Sums of squares for a spin-½ chain with XXX, YZY and XX terms

Each site n ∈ ℤ has a spin ½, with Pauli matrices Xₙ, Yₙ, Zₙ, and

H = Σₙ [−XₙXₙ₊₁Xₙ₊₂ − YₙZₙ₊₁Yₙ₊₂ + 0.25 XₙXₙ₊₁].

Bound the ground-state energy per site, e, by writing H as a constant plus squares.

Bounds are rounded outwards (lower ones down, upper ones up), but values after ≈ are rounded to the nearest. Gaps come from the printed numbers.

Term by term, e ≥ −2.25. Anticommuting terms do better: (−X₁X₂X₃ − Y₁Z₂Y₃)² = 2, which leaves 0.25X₁X₂, so e ≥ −0.25 − √2 ≥ −1.665.

A square A†A has a nonnegative mean, and a Pauli string's lies in [−1, 1]. Write ≃ for equality once summed over translates.
A = 8 + X₃ + 2X₂X₃ − 5X₁X₂X₃ − 5Y₃Z₄Y₅ has A†A = 119 − 20X₁ + 4X₂ + 16X₃ − 10X₁X₂ + 32X₂X₃ − 80X₁X₂X₃ − 80Y₃Z₄Y₅ ≃ 119 + 22X₁X₂ − 80X₁X₂X₃ − 80Y₁Z₂Y₃.
B = 3 − 2X₁X₂X₃ − 2Y₁Z₂Y₃ has B†B = 17 − 12X₁X₂X₃ − 12Y₁Z₂Y₃.
The summand of H is then ≃ (1/88) A†A + (1/132) B†B − 391/264, so e ≥ −391/264 ≈ −1.4811.

Matrix-product states of bond dimension χ give e ≤ −1.171 (χ = 2), −1.260 (χ = 4), −1.264 (χ = 8) and −1.266 (χ = 16 to 32). From its unrounded means, the best has ⟨A†A⟩ = 17.1 and ⟨B†B⟩ = 2.75. With their weights these contribute 0.194 + 0.021 = 0.215, which up to rounding is its excess over −391/264. The best product state found has −1.083, which puts the correlation energy at about 0.183. Gaps to −1.266 below are fractions of that.

A semidefinite program finds the best squares built from all strings, of limited length, in a window of sites, with leftover terms of H bounded by their size:

most factors | most sites spanned | window | strings | e ≥ | gap | time
1 | 1 | 4 | 13 | −2.25 | 538% | 0.02 s
1 | 1 | 12 | 37 | −2.25 | 538% | 0.01 s
2 | 2 | 4 | 40 | −2.010 | 407% | 0.02 s
2 | 2 | 10 | 112 | −1.782 | 282% | 0.06 s
2 | 3 | 6 | 100 | −1.455 | 103% | 0.04 s
3 | 3 | 4 | 112 | −1.485 | 120% | 0.03 s
3 | 3 | 6 | 208 | −1.452 | 102% | 0.1 s
2 | 3 | 10 | 184 | −1.423 | 86% | 0.1 s
3 | 3 | 8 | 304 | −1.369 | 56% | 0.6 s
3 | 3 | 12 | 496 | −1.355 | 49% | 4 s
3 | 4 | 6 | 397 | −1.452 | 102% | 0.4 s
4 | 4 | 6 | 640 | −1.452 | 102% | 1 s

So −1.355 ≤ e ≤ −1.266. The lower bound comes from the row (3, 3, 12), by a separate certificate that is not printed. The row (2, 3, 10) falls from −1.423 to −1.459 when the squares may not use YₙYₙ₊₁ anywhere, −1.450 without YₙXₙ₊₂, −1.450 without XₙYₙ₊₂, −1.439 without XₙZₙ₊₁, −1.439 without ZₙXₙ₊₁, −1.437 without ZₙZₙ₊₁, −1.434 without XₙYₙ₊₁ and −1.434 without YₙXₙ₊₁. Other strings, which it uses no more than these, were not tested.

uncertified mean | best row's optimum | trial state
XₙXₙ₊₁Xₙ₊₂ | 0.681 | 0.757
YₙZₙ₊₁Yₙ₊₂ | 0.604 | 0.430
XₙXₙ₊₁ | −0.275 | −0.315